Raising a lower bound with cutting planes, one fixed square at a time: 4 electrons in 4 orbitals of guanidine with its N1–C–N4–H9 dihedral at 70°

Guanidine (CH₅N₃, SMILES NC(N)=N, with its heavy atoms numbered from the left), turned about its C–N4 bond so that the dihedral N1–C–N4–H9 is 70° (from 5°). Bond lengths in Å: C–N4 1.27. We keep 4 electrons in 4 localized RHF/6-31G orbitals, and freeze the other 28. Filled in the mean field: 1 = σ(C–N4), 2 = sp(C) − sp(N4). Empty: 3 = π*(C–N4), 4 = σ*(C–N4).

Let a_p and b_p remove an up and a down electron from orbital p, and E_pq = a_p†a_q + b_p†b_q. Then H = Σ h_pq E_pq + ½ Σ (pq|rs) (E_pq E_rs − δ_qr E_ps) is defined by these rounded integrals, with h_pq = h_qp and (pq|rs) = (qp|rs) = (rs|pq). Any others are set to zero. That can drop small repulsion integrals, apart from their mean field, which we add to h. With that and the rounding, this H is only a model of the active space. Energies are in millihartree.
h11 = −2897, h22 = −2078, h33 = −1460, h44 = −1427, h12 = −9, h13 = 30, h14 = 215, h23 = 132, h24 = −52, h34 = 26
(11|11) = 800, (11|22) = 555, (11|33) = 510, (11|44) = 723, (22|22) = 597, (22|33) = 427, (22|44) = 536, (33|33) = 508, (33|44) = 520, (44|44) = 712
(12|12) = 70, (13|13) = 27, (14|14) = 155, (23|23) = 91, (24|24) = 35, (34|34) = 42
(11|12) = 38, (11|13) = −15, (11|14) = −53, (11|23) = −19, (11|24) = 40, (11|34) = 27, (22|12) = −29, (22|13) = 15, (22|14) = −82, (22|23) = −94, (22|24) = 6, (22|34) = 31, (33|12) = 36, (33|13) = 5, (33|14) = 35, (33|23) = 40, (33|24) = 26, (33|34) = 7, (44|12) = 33, (44|13) = −18, (44|14) = −39, (44|23) = −17, (44|24) = 26, (44|34) = 18
(12|14) = 33, (12|23) = 44, (12|24) = −3, (12|34) = 27, (13|14) = 7, (13|23) = 6, (13|24) = 16, (13|34) = 12, (14|23) = 79, (14|24) = 20, (14|34) = −25, (23|24) = 21, (23|34) = −4, (24|34) = −5

E₀ is the lowest energy of this finite-basis H for N↑ = 2 up and N↓ = 2 down electrons. Write u_p = a_p†a_p and d_p = b_p†b_p for the occupations. ⟨H⟩ is linear in the moments, the expectation values of normal-ordered products, which make up the reduced density matrices (RDMs). As H is real, we can take the state to be real, so that a product and its adjoint have the same moment. We also average every state over exchanging up and down, so that ⟨d1⟩ = ⟨u1⟩ and so on. Minimizing ⟨H⟩ over all values of the moments that meet a chosen set of necessary conditions is a semidefinite program, and gives a lower bound (the variational 2-RDM method, or bootstrap).

The N-representability conditions that we impose are:
- Sum rules: ⟨(N↑ − 2)X⟩ = ⟨(N↓ − 2)X⟩ = 0, where X is 1, a_p†a_q or b_p†b_q.
- The square O†O has ⟨O†O⟩ ≥ 0 for every real combination O of the operators in a chosen basis, so that their moment matrix ⟨A†B⟩ is positive semidefinite. It has a block for each way of changing N↑ and N↓, up to exchanging them: a†a (with b†b and 1), a†b, aa, ba, a†a†, a†b†, a and a†. Complete blocks give the P (pair), Q (hole pair) and G (particle–hole) conditions.

For a cubic operator O, the three-body terms cancel in the anticommutator {O†, O} = O†O + OO†, which we take as its square. So ⟨{O†, O}⟩ ≥ 0 is one more condition on the same moments (Erdahl). Cubic operators in the basis get blocks of their own, with entries ⟨{A†, B}⟩. The blocks are a†aa (with b†ba) and b†aa, which if complete give the T2 condition, and aaa and baa, which give T1.

This H is small enough to diagonalize, so we do that first. To make a trial state, we take the main kets of the exact lowest state, and optimize and round their amplitudes. This trial state, which we don't normalize, gives an upper bound. In its kets, pq creates the singlet pair a_p†b_q† + a_q†b_p†, and pp creates a_p†b_p†.
ψ = 1000|11 22⟩ − 90|11 33⟩ − 51|22 44⟩ + 38|11 23⟩ − 27|14 23⟩ − 15|11 44⟩ − 11|11 24⟩ − 11|11 34⟩ + 11|12 34⟩ − 11|22 33⟩ + 8|14 33⟩ − 7|13 22⟩ + 6|12 44⟩ + 6|33 44⟩ + 5|12 33⟩ − 4|14 22⟩ + 2|13 44⟩ + 2|24 33⟩
Its energy is U ≈ −6500.654, and its correlation energy, counted from its first ket, is 28. The orbitals hold 1.99, 1.98, 0.02 and 0.01 electrons. By the gap we mean U minus the lower bound, and by a gain or loss a rise or fall of the lower bound. We also use E₀ to judge our progress and decide when to stop.

We start with every linear and quadratic operator in the basis. The bound is then −6501.316.

Instead of enlarging the basis, we now add cutting planes: single conditions ⟨{O†, O}⟩ ≥ 0, in which O has up to 4 terms with fixed coefficients. The most violated cut on a few operators is the lowest eigenvector of their moment matrix at the minimizer. We also try 1 − θ times that matrix plus θ times the trial state's, which favours an O that nearly annihilates ψ. The eigenvectors are scaled and rounded to integers.

If the square averages to −v at the minimizer and to s in ψ, then moving the minimizer a fraction v/(v + s) of the way to ψ satisfies the cut. So its gain has the ceiling gap × v/(v + s). At each step we search the cubic operators for small sets that give a violated cut, and shortlist up to ten by cheap estimates that use ψ. We make their cuts for θ = 0, 0.5, 0.8 and 0.95, and discard any that the minimizer satisfies. We try the rest by solving again, and keep the best. Those that we show or work through are picked afterwards: the winner, and a random sample that favours cuts from the same set. Choices are made before rounding, and ties or very near ties are broken arbitrarily. Gains, losses and computed bounds follow from the rounded gaps, so a very small gain or loss shows as zero. Moments, matrix entries, weights and other diagnostics are each rounded from unrounded values, so they can disagree in the last digits, or show as zero when small. Numbers are computed in floating point unless they are called proved. Proved bounds are rounded outwards, and the windows between them come from the printed numbers, as do percentages. By the minimizer we mean the optimal moments, taken near their analytic centre if they aren't unique.

The dual solution is a certificate: it writes ⟨H⟩ as the bound plus nonnegative terms, such as weighted squares. A term's slack is its value in ψ, so the slacks add up to the gap and show where the bound, or ψ, falls short. In a tight certificate, an operator's square can therefore have a large weight only if the operator nearly annihilates ψ. A certificate's split into squares isn't unique, so squares that we quote in different places can come from different splits.

Step 1. The gap is 0.662. We try 9 cuts, and show 6.
Slack in each block or other part of the certificate, leaving out any that rounds to zero: a†a 0.45, a†b 0.06, ba 0.06, a†b† 0.09.
The minimizer has ⟨u3d4⟩ = 0.0026 (0.0018 in ψ) and ⟨a1†b4†b3a2⟩ = −0.0015 (−0.0010 in ψ; coefficient 108 in ⟨H⟩, counting every term with this moment). For A = b3†a4a1, B = b1†a4a1 and C = b4†a4a2,
⟨{A†, A}⟩ = ⟨u3⟩ + ⟨u1u4⟩ − ⟨u1d3⟩ − ⟨u3d4⟩ = 0.0001
⟨{A†, B}⟩ = ⟨a1†a3⟩ − ⟨d1a1†a3⟩ − ⟨d4a1†a3⟩ = −0.00013, ⟨{B†, B}⟩ = ⟨u1⟩ + ⟨u1u4⟩ − ⟨u1d1⟩ − ⟨u1d4⟩ = 0.0001
⟨{A†, C}⟩ = −⟨a1†b4†b3a2⟩ = 0.00152, ⟨{B†, C}⟩ = −⟨a1†b2†b1a4⟩ = 0.00036, ⟨{C†, C}⟩ = ⟨u4⟩ + ⟨u2u4⟩ − ⟨u2d4⟩ − ⟨u4d4⟩ = 0.0032
In ψ, these entries are 0.00052; −0.00004, 0.00035; 0.00102, 0.0003, 0.0030.
θ | O | ⟨{O†, O}⟩ | in ψ | ceiling | gain
0 | 2A + B − C | −0.0036 | 0.00059 | 0.57 | 0.076
0.8 | 5A + 3B − 2C | −0.022 | 0.0030 | 0.58 | 0.086
0.5 | 3 b1†a3a1 − 3 b2†a4a1 + b1†a4a2 + b4†a4a2 | −0.014 | 0.0013 | 0.61 | 0.069
0 | 3 b2a3a2 + 3 b1a4a2 + b1a3a1 + b4a3a1 | −0.014 | 0.0013 | 0.61 | 0.069
0 | 2 b3a3a2 + b4a3a1 − b3a4a1 | −0.0037 | 0.0012 | 0.50 | 0.064
0.8 | 3 b3a3a2 + b4a3a1 | −0.0050 | 0.0016 | 0.50 | 0.047
We keep the square of 5 b3†a4a1 + 3 b1†a4a1 − 2 b4†a4a2. Since b3†a4a1 takes an electron from the nearly empty σ*(C–N4), and its adjoint puts an electron into the nearly full σ(C–N4), both nearly annihilate ψ, and its square averages to only 0.0005 there.

Step 2. The gap is 0.576. We try 13 cuts, and show 6.
The minimizer has ⟨d2a2†a3⟩ = 0.0392 (0.0376 in ψ; coefficient −376 in ⟨H⟩) and ⟨a1†a3†a4a2⟩ = −0.0057 (−0.0052 in ψ; coefficient −208 in ⟨H⟩). For A = b1†a3a2, B = b2†a4a2, C = b3†a3a1 and D = b3†a4a2,
⟨{A†, A}⟩ = ⟨u1⟩ − ⟨u1d2⟩ − ⟨u1d3⟩ + ⟨u2u3⟩ = 0.00038
⟨{A†, B}⟩ = −⟨a1†b4†b3a2⟩ = 0.00114, ⟨{B†, B}⟩ = ⟨u2⟩ + ⟨u2u4⟩ − ⟨u2d2⟩ − ⟨u2d4⟩ = 0.00484
⟨{A†, C}⟩ = −⟨a1†b1†b3a2⟩ = −0.00008, ⟨{B†, C}⟩ = 0, ⟨{C†, C}⟩ = ⟨u3⟩ + ⟨u1u3⟩ − ⟨u1d3⟩ − ⟨u3d3⟩ = 0.00478
⟨{A†, D}⟩ = −⟨a1†b4†b3a3⟩ = −0.00023, ⟨{B†, D}⟩ = ⟨a2†a3⟩ − ⟨d2a2†a3⟩ − ⟨d4a2†a3⟩ = −0.00456, ⟨{C†, D}⟩ = ⟨a1†a3†a4a2⟩ = −0.00569, ⟨{D†, D}⟩ = ⟨u3⟩ + ⟨u2u4⟩ − ⟨u2d3⟩ − ⟨u3d4⟩ = 0.0108
In ψ, these entries are 0.00058; 0.00102, 0.00431; −0.00043, 0, 0.0044; −0.00020, −0.00380, −0.00517, 0.0106.
θ | O | ⟨{O†, O}⟩ | in ψ | ceiling | gain
0 | 7A − 6B − 6C − 5D | −0.053 | 0.033 | 0.35 | 0.024
0.5 | 6A − 5B − 4C − 4D | −0.034 | 0.020 | 0.36 | 0.027
0.8 | 4A − 3B − 2C − 2D | −0.011 | 0.0067 | 0.36 | 0.025
0 | 5 b2†a2a1 − 5 b3†a3a1 + 4 b2†a3a1 − 4 b3†a4a2 | −0.034 | 0.052 | 0.228 | 0.014
0.95 | 3 b4a2a1 − b1a3a1 − b4a3a1 − b2a3a2 | −0.0039 | 0.0020 | 0.38 | 0.007
0.5 | 6 b1a4a1 + 5 b2a3a1 + 4 b3a3a1 + 4 b3a4a2 | −0.034 | 0.020 | 0.36 | 0.027
We keep the square of 6 b1†a3a2 − 5 b2†a4a2 − 4 b3†a3a1 − 4 b3†a4a2. Since b3†a4a2 takes an electron from the nearly empty σ*(C–N4), and its adjoint takes an electron from the nearly empty π*(C–N4), both nearly annihilate ψ, and its square averages to only 0.011 there.

Step 3. The gap is 0.549. We try 19 cuts, and show 7.
Terms with most slack, taking at most one from each block: the square of a1†a4 + b1†b4 + 0.48 a2†a3 + 0.48 b2†b3 + … with weight 452 has 0.16; the square of a4†b4 + 0.96 a1†b1 + 0.31 a3†b3 + 0.28 a2†b2 + … with weight 210 has 0.05.
The minimizer has ⟨u3d3⟩ = 0.0090 (0.0083 in ψ) and ⟨u2d3⟩ = 0.00400 (0.00374 in ψ). For A = b3†a3a2, B = b1†a2a1, C = b2†a3a1 and D = b3†a4a2,
⟨{A†, A}⟩ = ⟨u3⟩ + ⟨u2u3⟩ − ⟨u2d3⟩ − ⟨u3d3⟩ = 0.00014
⟨{A†, B}⟩ = ⟨a1†b3†b1a3⟩ = −0.00053, ⟨{B†, B}⟩ = ⟨u1⟩ + ⟨u1u2⟩ − ⟨u1d1⟩ − ⟨u1d2⟩ = 0.0012
⟨{A†, C}⟩ = −⟨a1†b3†b2a2⟩ = 0.00085, ⟨{B†, C}⟩ = −⟨a1†b3†b2a2⟩ = 0.0009, ⟨{C†, C}⟩ = ⟨u2⟩ + ⟨u1u3⟩ − ⟨u1d2⟩ − ⟨u2d3⟩ = 0.0107
⟨{A†, D}⟩ = ⟨u2a3†a4⟩ − ⟨d3a3†a4⟩ = −0.00135, ⟨{B†, D}⟩ = ⟨a1†b3†b1a4⟩ = 0.0001, ⟨{C†, D}⟩ = 0, ⟨{D†, D}⟩ = ⟨u3⟩ + ⟨u2u4⟩ − ⟨u2d3⟩ − ⟨u3d4⟩ = 0.011
In ψ, these entries are 0.000408; −0.00053, 0.00156; 0.00076, 0.00076, 0.0107; −0.00092, 0.00002, 0, 0.0106.
θ | O | ⟨{O†, O}⟩ | in ψ | ceiling | gain
0 | 7A + 3B − C + D | −0.019 | 0.0051 | 0.43 | 0.017
0.5 | 8A + 3B − C + D | −0.024 | 0.0047 | 0.46 | 0.020
0.8 | 9A + 4B − C + D | −0.032 | 0.0050 | 0.47 | 0.019
0.95 | 10A + 4B − C + D | −0.038 | 0.0051 | 0.48 | 0.020
0 | 5 b2†a4a1 − 2 b1†a3a1 + 2 b2†a2a1 − b3†a4a2 | −0.010 | 0.0026 | 0.44 | 0.016
0 | 7 b3a4a1 + 3 b1a4a3 − b3a3a1 + b2a4a2 | −0.019 | 0.0051 | 0.43 | 0.017
0 | 7 b3a4a1 + 3 b1a4a3 − b3a3a1 | −0.012 | 0.010 | 0.30 | 0.006
We keep the square of 8 b3†a3a2 + 3 b1†a2a1 − b2†a3a1 + b3†a4a2.

Step 4. The gap is 0.529. We try 18 cuts, and show 7.
The minimizer has ⟨u3d4⟩ = 0.0024 (0.0018 in ψ). For A = b3†a4a1, B = b1†a2a1 and C = b2†a3a1,
⟨{A†, A}⟩ = ⟨u3⟩ + ⟨u1u4⟩ − ⟨u1d3⟩ − ⟨u3d4⟩ = 0.00035
⟨{A†, B}⟩ = −⟨a1†b4†b2a3⟩ = 0.00074, ⟨{B†, B}⟩ = ⟨u1⟩ + ⟨u1u2⟩ − ⟨u1d1⟩ − ⟨u1d2⟩ = 0.00114
⟨{A†, C}⟩ = −⟨a2†b4†b3a3⟩ = −0.0013, ⟨{B†, C}⟩ = −⟨a1†b3†b2a2⟩ = 0.0008, ⟨{C†, C}⟩ = ⟨u2⟩ + ⟨u1u3⟩ − ⟨u1d2⟩ − ⟨u2d3⟩ = 0.011
In ψ, these entries are 0.00052; 0.00061, 0.00156; −0.00104, 0.0008, 0.011.
θ | O | ⟨{O†, O}⟩ | in ψ | ceiling | gain
0 | 5A − 3B + C | −0.010 | 0.0045 | 0.36 | 0.017
0.5 | 6A − 3B + C | −0.013 | 0.0045 | 0.39 | 0.022
0.95 | 7A − 3B + C | −0.016 | 0.0055 | 0.39 | 0.022
0.5 | 3 b4†a4a3 + 2 b1†a2a1 − 2 b2†a4a1 + b1†a4a2 | −0.0070 | 0.0037 | 0.35 | 0.014
0.5 | 4 b2†a4a1 − 2 b4†a4a3 − b3†a4a3 | −0.0053 | 0.0020 | 0.38 | 0.015
0.5 | 6 b1a4a3 − 3 b4a2a1 − 3 b3a3a2 − 2 b4a4a2 | −0.022 | 0.011 | 0.35 | 0.014
0.5 | 6 b3a3a2 − 3 b1a4a3 − b2a4a2 | −0.013 | 0.0045 | 0.39 | 0.022
We keep the square of 7 b3†a4a1 − 3 b1†a2a1 + b2†a3a1.

Step 5. The gap is 0.507. We try 12 cuts, and show 7.
The minimizer has ⟨d2a2†a3⟩ = 0.0391 (0.0376 in ψ; coefficient −376 in ⟨H⟩). For A = b1†a4a1, B = b2†a2a1, C = b2†a3a1 and D = b3†a4a3,
⟨{A†, A}⟩ = ⟨u1⟩ + ⟨u1u4⟩ − ⟨u1d1⟩ − ⟨u1d4⟩ = 0.00021
⟨{A†, B}⟩ = −⟨a1†b2†b4a2⟩ = −0.00021, ⟨{B†, B}⟩ = ⟨u2⟩ + ⟨u1u2⟩ − ⟨u1d2⟩ − ⟨u2d2⟩ = 0.0031
⟨{A†, C}⟩ = −⟨a1†b3†b4a2⟩ = 0.00147, ⟨{B†, C}⟩ = ⟨u1a2†a3⟩ − ⟨d2a2†a3⟩ = −0.00398, ⟨{C†, C}⟩ = ⟨u2⟩ + ⟨u1u3⟩ − ⟨u1d2⟩ − ⟨u2d3⟩ = 0.0111
⟨{A†, D}⟩ = −⟨a1†b3†b1a3⟩ = 0.00036, ⟨{B†, D}⟩ = 0, ⟨{C†, D}⟩ = ⟨a1†b3†b2a4⟩ = 0.00379, ⟨{D†, D}⟩ = ⟨u3⟩ + ⟨u3u4⟩ − ⟨u3d3⟩ − ⟨u3d4⟩ = 0.0030
In ψ, these entries are 0.00035; −0.00036, 0.00297; 0.00159, −0.00355, 0.0107; 0.00053, 0, 0.00359, 0.0029.
θ | O | ⟨{O†, O}⟩ | in ψ | ceiling | gain
0 | 5A − 2B − 2C + 2D | −0.0061 | 0.0039 | 0.31 | 0.006
0.5 | 11A − 4B − 4C + 3D | −0.026 | 0.014 | 0.33 | 0.007
0.8 | 10A − 3B − 3C + 2D | −0.018 | 0.010 | 0.33 | 0.007
0.95 | 14A − 4C − 3B + 3D | −0.030 | 0.018 | 0.32 | 0.006
0 | 4 b2†a4a1 − 3 b1†a3a1 − 2 b1†a2a1 − b1†a4a2 | −0.0070 | 0.0021 | 0.39 | 0.009
0.95 | 7 b2a3a2 + 6 b1a4a2 − 3 b1a4a3 + 2 b1a3a1 | −0.022 | 0.0058 | 0.40 | 0.008
0.5 | 3 b4a3a1 + 3 b2a3a2 + 3 b3a3a2 + b4a4a2 | −0.0055 | 0.0018 | 0.38 | 0.008
We keep the square of 4 b2†a4a1 − 3 b1†a3a1 − 2 b1†a2a1 − b1†a4a2.

Step 6. The gap is 0.498. We try 22 cuts, and show 7.
The minimizer has ⟨u4d4⟩ = 0.00318 (0.00289 in ψ) and ⟨u3d4⟩ = 0.00210 (0.00176 in ψ). For A = b4†a4a3, B = b4†a4a1, C = b4†a4a2 and D = b1†a4a2,
⟨{A†, A}⟩ = ⟨u4⟩ + ⟨u3u4⟩ − ⟨u3d4⟩ − ⟨u4d4⟩ = 0.00151
⟨{A†, B}⟩ = ⟨u4a1†a3⟩ − ⟨d4a1†a3⟩ = −0.00045, ⟨{B†, B}⟩ = ⟨u4⟩ + ⟨u1u4⟩ − ⟨u1d4⟩ − ⟨u4d4⟩ = 0.00038
⟨{A†, C}⟩ = ⟨u4a2†a3⟩ − ⟨d4a2†a3⟩ = −0.00047, ⟨{B†, C}⟩ = ⟨u4a1†a2⟩ − ⟨d4a1†a2⟩ = −0.00045, ⟨{C†, C}⟩ = ⟨u4⟩ + ⟨u2u4⟩ − ⟨u2d4⟩ − ⟨u4d4⟩ = 0.00325
⟨{A†, D}⟩ = −⟨a1†b3†b2a4⟩ = −0.00380, ⟨{B†, D}⟩ = −⟨a1†b1†b4a2⟩ = 0.00090, ⟨{C†, D}⟩ = ⟨a1†a4⟩ − ⟨d2a1†a4⟩ − ⟨d4a1†a4⟩ = −0.00252, ⟨{D†, D}⟩ = ⟨u1⟩ − ⟨u1d2⟩ − ⟨u1d4⟩ + ⟨u2u4⟩ = 0.0126
In ψ, these entries are 0.001631; −0.0003983, 0.000479; −0.000248, −0.00035, 0.00303; −0.003585, 0.000727, −0.002323, 0.01203.
θ | O | ⟨{O†, O}⟩ | in ψ | ceiling | gain
0 | 6A + 3B + 3C + 2D | −0.014 | 0.0037 | 0.39 | 0.009
0.5 | 6A + 4B + 3C + 2D | −0.016 | 0.0030 | 0.42 | 0.011
0.8 | 9A + 6B + 4C + 3D | −0.036 | 0.0053 | 0.43 | 0.012
0.8 | 4 b3†a3a2 − 3 b4†a4a3 − b1†a4a2 | −0.0037 | 0.0023 | 0.31 | 0.004
0.95 | 11 b4a4a1 − 3 b3a2a1 − 3 b3a3a1 − b2a4a2 | −0.0079 | 0.012 | 0.198 | 0.000
0.5 | 10 b1a3a2 + 4 b2a4a2 − 4 b2a4a3 + 3 b3a2a1 | −0.021 | 0.013 | 0.31 | 0.004
0.5 | 6 b4a2a1 + 4 b4a3a2 − 3 b4a3a1 − 2 b1a3a1 | −0.016 | 0.0030 | 0.42 | 0.011
We keep the square of 9 b4†a4a3 + 6 b4†a4a1 + 4 b4†a4a2 + 3 b1†a4a2.

Step 7. The gap is 0.486. We try 22 cuts, and show 6.
Slack by part: a†a 0.304, a†b 0.038, aa 0.006, ba 0.017, a†a† 0.006, a†b† 0.031, cuts 0.084.
The minimizer has ⟨d2a2†a4⟩ = −0.0120 (−0.0109 in ψ; coefficient 24 in ⟨H⟩). For A = b2†a3a2, B = b4†a3a2 and C = b1†a3a1,
⟨{A†, A}⟩ = ⟨u2⟩ + ⟨u2u3⟩ − ⟨u2d2⟩ − ⟨u2d3⟩ = 0.00027
⟨{A†, B}⟩ = ⟨a2†a4⟩ − ⟨d2a2†a4⟩ − ⟨d3a2†a4⟩ = 0.00015, ⟨{B†, B}⟩ = ⟨u4⟩ + ⟨u2u3⟩ − ⟨u2d4⟩ − ⟨u3d4⟩ = 0.00029
⟨{A†, C}⟩ = −⟨a1†b2†b1a2⟩ = −0.00090, ⟨{B†, C}⟩ = −⟨a1†b2†b1a4⟩ = 0.00037, ⟨{C†, C}⟩ = ⟨u1⟩ + ⟨u1u3⟩ − ⟨u1d1⟩ − ⟨u1d3⟩ = 0.0030
In ψ, these entries are 0.00042; 0.000086, 0.00045; −0.00088, 0.00032, 0.00297.
θ | O | ⟨{O†, O}⟩ | in ψ | ceiling | gain
0 | 3A − 2B + C | −0.0021 | 0.0010 | 0.33 | 0.010
0.8 | 5A − 3B + 2C | −0.0056 | 0.0024 | 0.34 | 0.009
0.95 | 9 b2†a3a2 − 5 b4†a3a2 + 3 b1†a3a1 + b1†a2a1 | −0.022 | 0.0067 | 0.37 | 0.014
0.5 | 9 b2†a3a2 − 4 b4†a3a2 + 3 b1†a3a1 − b2†a4a2 | −0.019 | 0.0082 | 0.34 | 0.012
0.95 | 15 b4†a3a2 + 4 b3†a4a2 + 3 b2†a4a2 + b2†a3a1 | −0.018 | 0.021 | 0.224 | 0.003
0.8 | 8 b2a4a1 − 4 b4a4a1 − 3 b1a4a2 + b1a4a3 | −0.017 | 0.0053 | 0.37 | 0.012
We keep the square of 9 b2†a3a2 − 5 b4†a3a2 + 3 b1†a3a1 + b1†a2a1.

Step 8. The gap is 0.472. We try 17 cuts, and show 8.
The minimizer has ⟨d2a2†a3⟩ = 0.0391 (0.0376 in ψ; coefficient −376 in ⟨H⟩) and ⟨a2†b3†b4a4⟩ = −0.00025 (−0.00053 in ψ; coefficient −20 in ⟨H⟩). For A = b4†a3a2, B = b2†a4a2, C = b3†a4a2 and D = b2†a3a1,
⟨{A†, A}⟩ = ⟨u4⟩ + ⟨u2u3⟩ − ⟨u2d4⟩ − ⟨u3d4⟩ = 0.000275
⟨{A†, B}⟩ = −⟨a2†b3†b4a4⟩ = 0.000251, ⟨{B†, B}⟩ = ⟨u2⟩ + ⟨u2u4⟩ − ⟨u2d2⟩ − ⟨u2d4⟩ = 0.00443
⟨{A†, C}⟩ = −⟨a3†b3†b4a4⟩ = −0.00168, ⟨{B†, C}⟩ = ⟨a2†a3⟩ − ⟨d2a2†a3⟩ − ⟨d4a2†a3⟩ = −0.00426, ⟨{C†, C}⟩ = ⟨u3⟩ + ⟨u2u4⟩ − ⟨u2d3⟩ − ⟨u3d4⟩ = 0.01101
⟨{A†, D}⟩ = −⟨a1†b4†b2a2⟩ = 0.000206, ⟨{B†, D}⟩ = ⟨a1†a3†a4a2⟩ = −0.005497, ⟨{C†, D}⟩ = 0, ⟨{D†, D}⟩ = ⟨u2⟩ + ⟨u1u3⟩ − ⟨u1d2⟩ − ⟨u2d3⟩ = 0.01113
In ψ, these entries are 0.000451; 0.000528, 0.00431; −0.001933, −0.003802, 0.01064; 0.00022, −0.00517, 0, 0.0107.
θ | O | ⟨{O†, O}⟩ | in ψ | ceiling | gain
0 | 9A + 7B + 4C + 3D | −0.032 | 0.023 | 0.275 | 0.007
0.5 | 10A + 6B + 4C + 3D | −0.031 | 0.020 | 0.287 | 0.008
0.8 | 14A + 5B + 4C + 2D | −0.036 | 0.023 | 0.288 | 0.006
0.95 | 15A + 4C + 3B + D | −0.019 | 0.021 | 0.224 | 0.002
0.8 | 9 b2†a4a1 + 6 b4†a3a2 − 4 b1†a3a1 + 2 b2†a2a1 | −0.012 | 0.0090 | 0.270 | 0.004
0.95 | 9 b4a4a1 − 2 b3a3a1 − b3a2a1 | −0.0029 | 0.0073 | 0.134 | 0.000
0.95 | 15 b4a4a1 − 4 b3a3a1 − 3 b2a3a1 − b2a4a2 | −0.019 | 0.021 | 0.224 | 0.002
0 | 4 b4a4a1 + 4 b2a3a2 + 2 b1a4a2 + b2a4a3 | −0.0034 | 0.0028 | 0.259 | 0.005
We keep the square of 10 b4†a3a2 + 6 b2†a4a2 + 4 b3†a4a2 + 3 b2†a3a1.

Step 9. The gap is 0.464. We try 10 cuts, and show 6.
The minimizer has ⟨u3d3⟩ = 0.0088 (0.0083 in ψ) and ⟨u1d3⟩ = 0.0108 (0.0105 in ψ). For A = b3†a3a2, B = b1†a3a1, C = b1†a4a2 and D = b2†a2a1,
⟨{A†, A}⟩ = ⟨u3⟩ + ⟨u2u3⟩ − ⟨u2d3⟩ − ⟨u3d3⟩ = 0.000358
⟨{A†, B}⟩ = −⟨a1†b2†b1a3⟩ = 0.000264, ⟨{B†, B}⟩ = ⟨u1⟩ + ⟨u1u3⟩ − ⟨u1d1⟩ − ⟨u1d3⟩ = 0.00303
⟨{A†, C}⟩ = −⟨a1†b3†b4a3⟩ = 0.00042, ⟨{B†, C}⟩ = ⟨a1†a3†a4a2⟩ = −0.00549, ⟨{C†, C}⟩ = ⟨u1⟩ − ⟨u1d2⟩ − ⟨u1d4⟩ + ⟨u2u4⟩ = 0.0125
⟨{A†, D}⟩ = ⟨a1†b3†b2a3⟩ = −0.00065, ⟨{B†, D}⟩ = −⟨a1†b2†b3a2⟩ = 0.00052, ⟨{C†, D}⟩ = ⟨a1†b1†b4a2⟩ = −0.00080, ⟨{D†, D}⟩ = ⟨u2⟩ + ⟨u1u2⟩ − ⟨u1d2⟩ − ⟨u2d2⟩ = 0.0031
In ψ, these entries are 0.000408; 0.000152, 0.00297; 0.00043, −0.00517, 0.0120; −0.00055, 0.00030, −0.00073, 0.0030.
θ | O | ⟨{O†, O}⟩ | in ψ | ceiling | gain
0 | 9A − 6B − 3C + 2D | −0.012 | 0.016 | 0.199 | 0.002
0.5 | 10A − 6B − 3C + 2D | −0.014 | 0.017 | 0.210 | 0.002
0.8 | 7A − 4B − 2C + D | −0.0053 | 0.0081 | 0.184 | 0.001
0.95 | 10 b3†a3a2 − 6 b1†a3a1 − 3 b1†a4a2 + b3†a4a2 | −0.0094 | 0.019 | 0.154 | 0.001
0.8 | 10 b3a4a1 + 6 b1a4a2 + 3 b1a3a1 − b3a3a1 | −0.0094 | 0.019 | 0.154 | 0.001
0.95 | 7 b3a4a1 + 4 b1a4a2 + 2 b1a3a1 + b2a4a3 | −0.0053 | 0.0081 | 0.184 | 0.001
We keep the square of 9 b3†a3a2 − 6 b1†a3a1 − 3 b1†a4a2 + 2 b2†a2a1.

With 9 cuts, the bound is −6501.116 and the gap is 0.462. We stop here, because our limited search finds no candidate that gains much, though a wider one might. These are the cuts' weights in the final certificate, and what each is now worth:
step | gain when added | weight now | loss if removed now
1 | 0.086 | 2.1 | 0.003
2 | 0.027 | 0.57 | 0.002
3 | 0.020 | 2.1 | 0.012
4 | 0.022 | 2.1 | 0.008
5 | 0.009 | 7.3 | 0.040
6 | 0.012 | 1.6 | 0.031
7 | 0.014 | 1.0 | 0.008
8 | 0.008 | 0.52 | 0.008
9 | 0.002 | 0.41 | 0.002
Putting the cuts' terms into the basis instead (18 more operators), so that the solver can choose the coefficients, leaves a gap of 0.232.

For comparison, we can always take the most violated cut that we find, with θ = 0. That gives these cuts and gaps: 3 b1†a3a1 − 3 b2†a4a1 + b1†a4a2 + b4†a4a2 → 0.593; 3 b4†a4a3 − 2 b3†a3a2 + b1†a4a2 → 0.556; 6 b4†a4a3 + 4 b4†a4a1 + 3 b4†a4a2 + 2 b1†a4a2 → 0.518; 5 b2†a3a2 + 3 b1†a3a1 + 2 b1†a2a1 + b1†a4a2 → 0.501; 6 b3†a4a1 − 5 b3†a3a2 − 3 b4†a4a2 + b2†a3a1 → 0.482; 19 b3†a4a3 − 13 b4†a3a2 − 6 b2†a3a1 − b2†a4a3 → 0.469; 9 b2†a2a1 + 8 b2†a4a2 + 7 b2†a3a1 − 3 b1†a3a1 → 0.466; 5 b4†a3a2 + 2 b3†a3a2 − b1†a3a1 + b3†a4a2 → 0.465; 11 b1†a2a1 − 8 b1†a4a1 + 3 b4†a3a1 + 2 b1†a4a2 → 0.461. After as many cuts, the search above had 0.462.

Completing every cubic block would leave a gap of 0.008.

The sum-of-squares certificate for the conditions that we chose, rounded to rational numbers and verified in exact arithmetic, proves E₀ ≥ −6501.116.

With the trial state, we have proved −6501.116 ≤ E₀ ≤ −6500.653, a window of 0.463, or 1.7% of ψ's correlation energy. Our earlier diagonalization gave E₀ ≈ −6500.661, so the lower bound is off by 0.455 and the upper by 0.008.